Ground-state conditions on ⟨Z⟩ for the mixed-field Ising antiferromagnet on the bond-decorated body-centred cubic lattice, g = 3, h = 4

Spins 1/2 with Pauli matrices X, Y, Z sit on the infinite body-centred cubic lattice with an extra site on every bond. Its 3D cell has five sites (A, B1 to B4), and B1(0,0,−1) is B1 shifted by (0,0,−1) cells. Each cell's eight bonds are equivalent, with J = 1: A–B1, A–B1(0,0,−1), A–B2, A–B2(1,0,0), A–B3, A–B3(−1,−1,−1), A–B4, A–B4(0,1,0).
H = Σ J ZᵢZⱼ − h Σ Xᵢ − g Σ Zᵢ counts each bond once, with g = 3 and h = 4. Bound m(A), the mean of ⟨Z⟩ over the A sites, from both sides, for every periodic state that has the least energy per site, e.

Bounds and ranges are rounded outwards (lower ends down, upper ends up). Widths and percentages come from the printed numbers.

Let z be the mean of ⟨ZZ⟩ over the bonds, x(A), x(B) those of ⟨X⟩ over each letter's sites and m(A), m(B) those of ⟨Z⟩ over each letter's sites. Then e = 1.6 z − 0.8 x(A) − 3.2 x(B) − 0.6 m(A) − 2.4 m(B). A ground state is stationary, ⟨[H, O]⟩ = 0 for any local O. It is also stable, ⟨P†[H, P]⟩ ≥ 0, as no local operator P can lower its energy (Bratteli–Kishimoto–Robinson). Both conditions are linear in the state, so they survive averaging over symmetries.

Call A site 0 and its neighbours B1, B2, B3, B4, B1(0,0,−1), B2(1,0,0), B4(0,1,0), B3(−1,−1,−1) sites 1 to 8. Then
  [H, Z₀]/2i = 4Y₀
  [H, Y₀]/2i = 3X₀ − 4Z₀ − X₀Z₁ − X₀Z₂ − X₀Z₃ − X₀Z₄ − X₀Z₅ − X₀Z₆ − X₀Z₇ − X₀Z₈
For P = aZ₀ + ibY₀, stability reads a²(4x(A)) + 2ab(4) + b²(3m(A) + 4x(A) − 8z) ≥ 0 for all real a and b. In particular a = ±b gives 8x(A) + 3m(A) − 8z + 8 ≥ 0 and 8x(A) + 3m(A) − 8z − 8 ≥ 0.
Stationarity of Y₀Z₁, with equivalent strings merged, is
  −x(A) + 3⟨X₀Z₁⟩ + 4⟨Y₀Y₁⟩ − 4z − 3⟨X₀Z₁Z₂⟩ − ⟨X₀Z₁Z₅⟩ − 3⟨X₀Z₁Z₆⟩ = 0.

Any state bounds e from above. These repeat a unit along the given cell vectors, perhaps with commuting or disjoint gates on top, so that interval arithmetic can evaluate them on the infinite lattice.
optimized unit | repeated by | e ≤
five unentangled spins | (1,0,0) (0,1,0) (0,0,1) | −4.9206
five spins with 8 commuting gates exp(−iθSᶻSᶻ), one a bond, in local axes | (1,0,0) (0,1,0) (0,0,1) | −4.9496
one 15-site cluster | (1,1,−1) (1,0,1) (0,1,1) | −4.9372
one 15-site cluster joined by three 4-site gates | (1,1,3) (1,0,0) (0,1,0) | −4.9489

The matrix ⟨P†Q⟩ over any list of operators is positive semidefinite in every state. A ground state averaged over symmetries keeps its energy, so entries can be equated under translations and 48 point operations, and many vanish or coincide by spin symmetries and time reversal. Optimizing over the remaining entries, or moments, is a semidefinite program, whose dual certificate is verified in interval arithmetic. Lists are centred on A and B1, with 1 included, and reach is the sum of an operator's sites' distances from the centre, in bonds. This positivity uses X, Y, Z to reach 2 (51+51); H's own bond strings to reach 3 (16+16); other Pauli strings on bonds to reach 3 (128+128). Stability uses X, Y, Z to reach 1 (27+9); bond strings to reach 1 (72+18). The equations come from those short products O of two listed operators whose commutator needs no new moment. Each row minimizes and maximizes m(A), and also e where no trial energy is assumed.
row | constraints | moments | equations | m(A) | width, of the possible 2 | e | seconds for m(A)
1 | positivity, and e at most the unentangled state's | 926 | 0 | −0.720 to −0.225 | 25% | ≥ −4.9508 | 3
2 | positivity, and e at most the best trial state's | 926 | 0 | −0.546 to −0.449 | 4.9% | ≥ −4.9508 | 4
3 | positivity and stationarity, with no trial state | 926 | 62 | −0.912 to 0.774 | 84% | −4.9507 to 5.8925 | 2
4 | row 3, and stability for P on one site | 926 | 62 | −0.505 to −0.456 | 2.5% | −4.9507 to −4.9084 | 4
5 | row 3, and stability for sums of one-site operators | 926 | 62 | −0.501 to −0.495 | 0.30% | −4.9507 to −4.9471 | 4
6 | row 5, with bond strings in those sums | 1005 | 80 | −0.501 to −0.498 | 0.15% | −4.9507 to −4.9503 | 5
7 | row 6 without stationarity | 1005 | 0 | −0.501 to −0.496 | 0.25% | −4.9508 to −4.9501 | 5
8 | row 6, and e at most the best trial state's | 1005 | 80 | −0.501 to −0.498 | 0.15% | ≥ −4.9507 | 5
9 | row 8 with longer lists | 1574 | 172 | −0.500 to −0.499 | 0.050% | ≥ −4.9506 | 18

Row 9 takes X, Y, Z to reach 3 (219+93) for positivity and X, Y, Z to reach 2 (51+51) for stability. The trial energy alone (row 2) leaves a window of 0.097, stability and stationarity alone (row 6) leave 0.003, and together (row 8) they leave 0.003. With no wavefunction at all, the conditions prove e ≤ −4.9503, which beats every trial state here.

The rows' certificates aren't printed. Row 9 gives the best lower bound on e, and row 6 the best upper one. So −4.9506 ≤ e ≤ −4.9503. Diagonalizing 10 sites with periods (1,1,0) (1,0,1) (0,1,1) gives an uncertified −4.9522, which the lower bound rules out for the infinite lattice.
The result is −0.500 ≤ m(A) ≤ −0.499, from row 9. The unentangled state has −0.566, which is ruled out, and the best trial state has −0.501, which is ruled out. Row 8 also bounds other symmetry-averaged means:
mean | proved range
z | −0.390 to −0.389
x(A) | 0.846 to 0.847
x(B) | 0.713 to 0.714
ZZ on A–A(1,0,0) (2 steps apart) | 0.252 to 0.260
ZZ on A–B1(1,0,0) (3 steps apart) | −0.354 to −0.341
ZZ on A–B1(−1,0,0) (3 steps apart) | −0.354 to −0.341

At other fields, row 6 needs no trial state to give:
h | m(A) | e | width of e's range, relative to its lower end
1 | −0.979 to −0.978 | −3.4999 to −3.4997 | 0.0057%
2 | −0.904 to −0.903 | −3.7972 to −3.7970 | 0.0053%
3 | −0.744 to −0.742 | −4.2863 to −4.2861 | 0.0047%
5 | −0.264 to −0.262 | −5.7480 to −5.7475 | 0.0087%
6 | −0.108 to −0.106 | −6.6233 to −6.6229 | 0.0060%
8 | 0.032 to 0.033 | −8.4788 to −8.4785 | 0.0035%